The best order of 5 unequal parallel dipoles on a ring

5 classical particles move on a circle of radius 1: 1 of kind A (moment q = 1), 2 of kind B (moment q = 2), 1 of kind C (moment q = 3) and 1 of kind D (moment q = 9). A pair at chord distance r adds qq′/r³. Find the order in the ground state, and enclose its energy E₀.

Bounds, including the cost of other orders, are rounded outwards (lower ones down, upper ones up), and the closest rival's energy down and its slack up. Percentages come from the printed bounds.

Clusters first. Each pair is best off diametrically opposite, which gives AB 2 × 0.25, AC 1 × 0.375, AD 1 × 1.125, BB 1 × 0.5, BC 2 × 0.75, BD 2 × 2.25, CD 1 × 3.375. So E₀ ≥ 11.875. The sum of a triple's three such pair energies has the minimum (certified as below) ABB 1.503 (×1), ABC 2.027 (×2), ABD 4.909 (×2), ACD 6.537 (×1), BBC 3.057 (×1), BBD 7.112 (×1), BCD 9.156 (×2). Each pair lies in 3 triples, and dividing the total by 3 gives E₀ ≥ 16.79. The 5 clusters of 4, divided by 3, give 22.66.

In a fixed cyclic order a pair's angle θ stays between 0 and 2π, and with r = 2 sin(θ/2) its energy has a second derivative of at least (3/32)qq′. Under shifts δ with Σqδ = 0, the pairs' Taylor terms ½ × (3/32)qq′(δ − δ′)² add up to (51/64)Σqδ², as Σq = 17. So trial angles with net torques G (per radian) bound their whole order by E ≥ E_trial − Σ (16/51)G²/q. Take ACBBD at 0, 60, 128.2, 190.9, 281.1 degrees. For each later particle, a row gives the distance, the pair energy and the torque on that particle, each calculated from the angles.
A₁ | 1, 3, 7.794 | 1.799, 0.34344, 0.25 | 1.991, 0.25342, −0.036 | 1.271, 4.38532, −7.994
C₂ | 1.121, 4.2561, 9.429 | 1.819, 0.99658, 0.683 | 1.873, 4.1109, −2.312
B₃ | 1.041, 3.55056, 8.742 | 1.944, 2.44885, 0.885
B₄ | 1.417, 6.33078, 9.463
particle | G | slack
A₁ | −0.014 | 6.1×10⁻⁵
C₂ | −0.006 | 3.8×10⁻⁶
B₃ | 0.052 | 0.00042
B₄ | −0.074 | 0.00086
D₅ | 0.042 | 6.1×10⁻⁵
The rows' pair energies sum to 7.98218 + 9.36358 + 5.99941 + 6.33078. The minimum for ACBBD is therefore in [29.6745, 29.6760].

trial for ACBBD | lower | upper | gap/E₀
equal spacing | −39 | 33 | 243%
equilibrium rounded to 5° | 28.1 | 29.8 | 5.7%
equilibrium rounded to 1° | 29.640 | 29.678 | 0.13%
equilibrium rounded to 0.1° | 29.6745 | 29.6760 | 0.0051%
Measured from the final upper bound, the cluster bounds leave 60%, 43% and 24%.

The closest rival, ABCBD, taken at 0, 54, 122, 191, 282, has the torques 0.066, −0.069, 0.062, 0.198, −0.257, so it can't go below its energy less its slack, 29.7225 − 0.0110 = 29.7115. Certifying all 6 orders (up to rotation and reflection) at their equilibria, in interval arithmetic, took under 0.01 s.
rank | order | spacings, each to the nearest degree | E, at least
1 | ACBBD | 60, 68, 63, 90, 79 | 29.67589
2 | ABCBD | 54, 68, 69, 91, 78 | 29.7217
3 | ABDBC | 53, 90, 90, 69, 58 | 30.016
4 | ABBCD | 54, 62, 68, 98, 78 | 30.027
5 | ABBDC | 53, 62, 90, 98, 58 | 30.339
6 | ABCDB | 52, 68, 98, 89, 53 | 30.419
The first equilibrium's energy is at most 29.67590. So 29.67589 ≤ E₀ ≤ 29.67590, and the ground state is ACBBD. Any inequivalent order costs at least 0.045 more, about 0.15% of E₀.